Exactly solvable pieces for the mixed-spin (3/2, 1) Heisenberg model on the bond-decorated body-centred cubic lattice

Spins 3/2 (A sites) and 1 (B sites) sit on the infinite body-centred cubic lattice with an extra site on every bond. Its 3D cell has five sites (A, B1 to B4), and B1(0,0,−1) is B1 shifted by (0,0,−1) cells. Each cell's eight bonds are equivalent, with J = 1: A–B1, A–B1(0,0,−1), A–B2, A–B2(1,0,0), A–B3, A–B3(−1,−1,−1), A–B4, A–B4(0,1,0).
H = Σ J Sᵢ·Sⱼ counts each bond once, with ħ = 1. Bound the ground-state energy per site, e.

Decimal bounds are rounded outwards (lower ones down, upper ones up). Gaps and percentages come from the printed numbers.

Let c be the mean of ⟨S·S⟩ over the bonds. There are 8/5 bonds per site, so e = (8/5)c. An operator inequality on a small piece, averaged over its symmetry copies, constrains c in any state. Minimizing e under such constraints gives a lower bound. A piece's sites are numbered as listed, and a sum of spins shares its letter with its quantum number.

Single bonds allow −5/2 ≤ c ≤ 3/2 for spins 1 and 3/2, so e ≥ −4, with the optimum c = −5/2.

Stars.
(a) On the eight-arm star {A, B1, B2, B3, B4, B1(0,0,−1), B2(1,0,0), B4(0,1,0), B3(−1,−1,−1)}, K = S₂+…+S₉ and T = S₁+K give S₁·K = (1/2)T(T+1) − (1/2)K(K+1) − 15/8, with minimum −27/2 at (K, T) = (8, 13/2) (next −12 at (7, 11/2), then −21/2 at (6, 9/2)). Its eight bonds give 8c ≥ −27/2, which the last optimum's −20 violates.
By (a), e = (1/5)(8c) ≥ −27/10, now at c = −27/16.

Trial states give upper bounds.
Put B1, B2, B3 and B4 down and A up in every cell. Then 8 of 8 bonds are antiparallel, so c = −3/2 and e ≤ −12/5 = −2.4.
On each antiparallel bond, with i up and j down, now apply exp(−2iθ SˣᵢSʸⱼ), and write s = sin θ, u = cos θ. These gates commute, and a partner of spin S shortens a site's mean spin by u^(2S). Summing 2S over a site's partners gives m = 16 (A) and 6 (B1, B2, B3, B4). With g = uᵐ⁻¹, a gated bond's ⟨S·S⟩ is multiplied by gᵢgⱼ + s(gᵢ + gⱼ):
  c = −(3/2)u²⁰ − (3/2)su⁵ − (3/2)su¹⁵
At s = 0.09, c ≈ −1.64213 and e ≤ −2.6274.

Each row keeps the pieces above it, except in the last column. Gaps run from the exact fractions above to the −2.6274 of the gated state, relative to its magnitude.
pieces added | inequalities kept for these pieces (the strongest for each left side) | e ≥ | gap | e ≥ from these and single bonds
single bonds | 2 | −4.0000 | 52% | −4.0000
stars | 1 | −2.7000 | 2.8% | −2.7000

So −2.7000 ≤ e ≤ −2.6274.